A Jastrow factor for the transverse-field Ising model on a tree of eight sites

Each site has a spin ½ with Pauli matrices X, Y, Z, and a string is a product of these. Enclose the lowest eigenvalue E₀ of
  (a) H = −2Z₁Z₂ − 2Z₂Z₃ − 2Z₃Z₄ − 2Z₃Z₅ − 2Z₄Z₆ − 2Z₅Z₇ − 2Z₅Z₈ − 5X₁ − 5X₂ − 5X₃ − 5X₄ − 5X₅ − 5X₆ − 5X₇ − 5X₈
  (b) H = −2Z₁Z₂ − 2Z₂Z₃ − 2Z₃Z₄ − 3Z₃Z₅ − 2Z₄Z₆ − 3Z₅Z₇ − 3Z₅Z₈ − 2X₁ − 5X₂ − 5X₃ − 5X₄ − 2X₅ − 2X₆ − 2X₇ − 2X₈

Bounds are rounded outwards (lower ones down, upper ones up). Percentages come from the rounded numbers as printed.

(a) Call a bond broken if its ZZ term is positive, and let ψ be the product of a factor x for each broken bond. No off-diagonal element of H is positive, so the least value of Hψ/ψ is a lower bound (Barta). Flipping a spin multiplies ψ by x for each of its bonds that breaks, and by 1/x for each that heals. Divide the size of each ZZ coupling into shares for its first and second site. Then Hψ/ψ is a sum over sites of a field term, the coefficient of X times those factors, and a bond term, the shares of the broken bonds minus those of the others. Each site can be minimized separately. Take
bond | x | shares of its two sites
1–2 | 4/5 | 1, 1
2–3 | 4/5 | 5/4, 3/4
3–4 | 4/5 | 3/4, 5/4
3–5 | 7/8 | 1, 1
4–6 | 4/5 | 1, 1
5–7 | 4/5 | 1, 1
5–8 | 4/5 | 1, 1
Each line names a site's bonds, and gives its field term plus its bond term for every pattern, in binary order with 1 for broken (00, 01, 10, 11 for two bonds):
  sites 1 (1–2), 6 (4–6), 7 (5–7) and 8 (5–8), x = (4/5), shares (1): −4 − 1, −25/4 + 1; least −21/4
  site 2 (1–2, 2–3), x = (4/5, 4/5), shares (1, 5/4): −16/5 − 9/4, −5 + 1/4, −5 − 1/4, −125/16 + 9/4; least −89/16
  site 3 (2–3, 3–4, 3–5), x = (4/5, 4/5, 7/8), shares (3/4, 3/4, 1): −14/5 − 5/2, −128/35 − 1/2, −35/8 − 1, −40/7 + 1, −35/8 − 1, −40/7 + 1, −875/128 + 1/2, −125/14 + 5/2; least −45/7
  site 4 (3–4, 4–6), x = (4/5, 4/5), shares (5/4, 1): −16/5 − 9/4, −5 − 1/4, −5 + 1/4, −125/16 + 9/4; least −89/16
  site 5 (3–5, 5–7, 5–8), x = (7/8, 4/5, 4/5), shares (1, 1, 1): −14/5 − 3, −35/8 − 1, −35/8 − 1, −875/128 + 1, −128/35 − 1, −40/7 + 1, −40/7 + 1, −125/14 + 3; least −83/14
So E₀ ≥ −21/4 − 89/16 − 45/7 − 89/16 − 83/14 − 21/4 − 21/4 − 21/4 = −2491/56 ≥ −44.4822.

For an upper bound, take these blocks side by side (unnormalized, with Z = 1 on ↑):
  5|↑↑⟩ + 4|↑↓⟩ + 4|↓↑⟩ + 5|↓↓⟩ on sites 1 and 2, with ⟨X₁⟩ = ⟨X₂⟩ = 40/41, ⟨Z₂⟩ = 0, ⟨Z₁Z₂⟩ = 9/41
  6|↑↑↑⟩ + 5|↑↑↓⟩ + 4|↑↓↑⟩ + 5|↑↓↓⟩ + 5|↓↑↑⟩ + 4|↓↑↓⟩ + 5|↓↓↑⟩ + 6|↓↓↓⟩ on sites 3, 4 and 6, with ⟨X₃⟩ = ⟨X₆⟩ = 50/51, ⟨Z₃⟩ = 0, ⟨X₄⟩ = 49/51, ⟨Z₃Z₄⟩ = ⟨Z₄Z₆⟩ = 10/51
  6|↑↑↑⟩ + 5|↑↑↓⟩ + 5|↑↓↑⟩ + 4|↑↓↓⟩ + 4|↓↑↑⟩ + 5|↓↑↓⟩ + 5|↓↓↑⟩ + 6|↓↓↓⟩ on sites 5, 7 and 8, with ⟨X₅⟩ = 49/51, ⟨Z₅⟩ = 0, ⟨X₇⟩ = ⟨X₈⟩ = 50/51, ⟨Z₅Z₇⟩ = ⟨Z₅Z₈⟩ = 10/51
A term's mean is the product of its parts' means in the blocks. This gives ⟨H⟩ = −2·(9/41) − 2·(10/51) − 2·(10/51) − 2·(10/51) − 2·(10/51) − 5·(40/41) − 5·(40/41) − 5·(50/51) − 5·(49/51) − 5·(49/51) − 5·(50/51) − 5·(50/51) − 5·(50/51) ≤ −40.9794.

Hence −44.4822 ≤ E₀ ≤ −40.9794, a gap of 8.5% of the trial energy's depth below the spectrum's mean (at 0). Numerically (uncertified) E₀ ≈ −41.4188, so the lower bound has 87% of the slack.

(b) Take
bond | x | shares of its two sites
1–2 | 3/4 | 1/2, 3/2
2–3 | 4/5 | 1, 1
3–4 | 4/5 | 1, 1
3–5 | 2/3 | 11/4, 1/4
4–6 | 3/4 | 3/2, 1/2
5–7 | 3/5 | 2, 1
5–8 | 3/5 | 7/4, 5/4
The site terms are
  sites 1 (1–2) and 6 (4–6), x = (3/4), shares (1/2): −3/2 − 1/2, −8/3 + 1/2; least −13/6
  site 2 (1–2, 2–3), x = (3/4, 4/5), shares (3/2, 1): −3 − 5/2, −75/16 − 1/2, −16/3 + 1/2, −25/3 + 5/2; least −35/6
  site 3 (2–3, 3–4, 3–5), x = (4/5, 4/5, 2/3), shares (1, 1, 11/4): −32/15 − 19/4, −24/5 + 3/4, −10/3 − 11/4, −15/2 + 11/4, −10/3 − 11/4, −15/2 + 11/4, −125/24 − 3/4, −375/32 + 19/4; least −223/32
  site 4 (3–4, 4–6), x = (4/5, 3/4), shares (1, 3/2): −3 − 5/2, −16/3 + 1/2, −75/16 − 1/2, −25/3 + 5/2; least −35/6
  site 5 (3–5, 5–7, 5–8), x = (2/3, 3/5, 3/5), shares (1/4, 2, 7/4): −12/25 − 4, −4/3 − 1/2, −4/3, −100/27 + 7/2, −27/25 − 7/2, −3, −3 + 1/2, −25/3 + 4; least −229/50
  site 7 (5–7), x = (3/5), shares (1): −6/5 − 1, −10/3 + 1; least −7/3
  site 8 (5–8), x = (3/5), shares (5/4): −6/5 − 5/4, −10/3 + 5/4; least −49/20
So E₀ ≥ −13/6 − 35/6 − 223/32 − 35/6 − 229/50 − 13/6 − 7/3 − 49/20 ≥ −32.3321.

For an upper bound, take these blocks side by side:
  2|↑↑⟩ + 2|↑↓⟩ + 2|↓↑⟩ + 3|↓↓⟩ on sites 1 and 2, with ⟨X₁⟩ = ⟨X₂⟩ = 20/21, ⟨Z₂⟩ = −5/21, ⟨Z₁Z₂⟩ = 5/21
  |↑↑⟩ + 3|↑↓⟩ + |↓↑⟩ + 6|↓↓⟩ on sites 3 and 5, with ⟨X₃⟩ = 38/47, ⟨Z₃⟩ = −27/47, ⟨X₅⟩ = 18/47, ⟨Z₅⟩ = −43/47, ⟨Z₃Z₅⟩ = 27/47
  2|↑↑⟩ + 2|↑↓⟩ + 2|↓↑⟩ + 3|↓↓⟩ on sites 4 and 6, with ⟨X₄⟩ = ⟨X₆⟩ = 20/21, ⟨Z₄⟩ = −5/21, ⟨Z₄Z₆⟩ = 5/21
  |↑⟩ + 3|↓⟩ on site 7, with ⟨X₇⟩ = 3/5, ⟨Z₇⟩ = −4/5
  |↑⟩ + 3|↓⟩ on site 8, with ⟨X₈⟩ = 3/5, ⟨Z₈⟩ = −4/5
This gives ⟨H⟩ = −2·(5/21) − 2·(−5/21)·(−27/47) − 2·(−27/47)·(−5/21) − 3·(27/47) − 2·(5/21) − 3·(−43/47)·(−4/5) − 3·(−43/47)·(−4/5) − 2·(20/21) − 5·(20/21) − 5·(38/47) − 5·(20/21) − 2·(18/47) − 2·(20/21) − 2·(3/5) − 2·(3/5) ≤ −28.1562.

Hence −32.3321 ≤ E₀ ≤ −28.1562, a gap of 15% of the trial energy's depth below the spectrum's mean (at 0). Numerically E₀ ≈ −28.9259, so the lower bound has 82% of the slack.